An electron in a layer with image forces, an electric field and a Neumann wall: Temple and Lehmann bounds

In effective atomic units, H = −½ d²/dz² − 0.25/z + ½z acts in the 1D continuum region 0 < z < 3, with ψ = 0 at z = 0 and ∂ψ/∂z = 0 at z = 3. The 1/z term is the attraction to an image charge. The electric force is 0.5, towards the left wall. Enclose E, the lowest level.

Bounds, including intermediate ones, are rounded outwards (lower ones down, upper ones up). Gaps and percentages come from the printed numbers.

If E < ρ ≤ E₂, the second level, then (H − E)(H − ρ) ≥ 0. That gives Temple's E ≥ ⟨H⟩ − variance/(ρ − ⟨H⟩) whenever ⟨H⟩ < ρ. A polynomial with one node whose local energy Hψ/ψ is proved to exceed 1.858 shows that E₂ does too. Rounding down, take ρ = 1.85.

Put z = 3x and write ψ = f(x). On 0 < x < 1,
  Hf = [−2x f″ − (3 − 54x²)f]/(36x).
The measure is dx, and f needs f(0) = 0 and f′(1) = 0. The first three basis functions are
  f₁ = 2x − x²,  Hf₁ = −1/18 + (1/12)x + 3x² − (3/2)x³
  f₂ = 3x² − 2x³,  Hf₂ = −1/3 + (5/12)x + (1/6)x² + (9/2)x³ − 3x⁴
  f₃ = 4x³ − 3x⁴,  Hf₃ = −(4/3)x + (5/3)x² + (1/4)x³ + 6x⁴ − (9/2)x⁵
i, j | ⟨fᵢ, fⱼ⟩ | ⟨fᵢ, Hfⱼ⟩ | ⟨Hfᵢ, Hfⱼ⟩
1, 1 | 8/15 | 1183/2160 | 5695/9072
1, 2 | 13/30 | 2419/5040 | 1579/2592
2, 2 | 13/35 | 2279/5040 | 77/120
1, 3 | 38/105 | 2129/5040 | 51983/90720
2, 3 | 9/28 | 299/720 | 1889/3024
3, 3 | 2/7 | 3991/10080 | 107641/166320

Alone, f₁ has ⟨H⟩ = 1183/1152 ≈ 1.027 and variance 0.1225. Subtracting 0.1225/0.823 ≈ 0.149 gives E ≥ 0.878.
The 2×2 secular equation 196560ε² − 545328ε + 329429 = 0 has roots 0.88889 and 1.8855 (rounded up), so E ≤ 0.88889. Lehmann's vector, which maximizes the Temple bound, is near
  f = 2f₁ − f₂ = 4x − 5x² + 2x³,
  Hf = 2/9 − (1/4)x + (35/6)x² − (15/2)x³ + 3x⁴,
with ⟨H⟩ = 10933/11664 ≈ 0.93733 and variance 0.04951. Subtracting 0.04951/0.9127 ≈ 0.05425 gives E ≥ 0.8830.
The 3×3 secular equation 304128ε³ − 2105928ε² + 4008032ε − 2112325 = 0 has roots 0.88887, 1.8807 and 4.1551 (rounded up), so E ≤ 0.88887. Lehmann's vector is near
  f = 4f₁ − f₂ − f₃ = 8x − 7x² − 2x³ + 3x⁴,
  Hf = 1/9 + (5/4)x + (61/6)x² − (43/4)x³ − 3x⁴ + (9/2)x⁵,
with ⟨H⟩ = 97451/104976 ≈ 0.92832 and variance 0.03837. Subtracting 0.03837/0.9217 ≈ 0.04163 gives E ≥ 0.8866.

More polynomials close the gap, which is given relative to Δ = E₂ − E ≈ 0.971:
functions | Ritz upper | Temple with Ritz's vector | Lehmann lower | gap/Δ | seconds
1 | 1.03 | 0.87 | 0.87 | 0.16 | 0.002
2 | 0.8889 | 0.8645 | 0.8834 | 0.0057 | 0.003
3 | 0.8889 | 0.8664 | 0.8869 | 0.0021 | 0.004
4 | 0.88767 | 0.88504 | 0.88698 | 7.1e-4 | 0.007
6 | 0.8875424 | 0.8875240 | 0.8875340 | 8.7e-6 | 0.008
8 | 0.88754212642 | 0.88754212377 | 0.88754212546 | 9.9e-10 | 0.01

At ρ = 1.85, raising the lower bound from 0.8869 to 0.88754212546 closes 32% of the 3-function gap.

Local-energy bounds on the same level as the outer wall moves:
outer wall's z | lower | upper
2.1 | 0.77156 | 0.77157
2.7 | 0.85115 | 0.85116
3 | 0.88754 | 0.88755
3.9 | 0.94028 | 0.94029
Enlarging the cavity from 2.1 to 2.7 raises the level, which couldn't happen with ψ = 0 on that wall.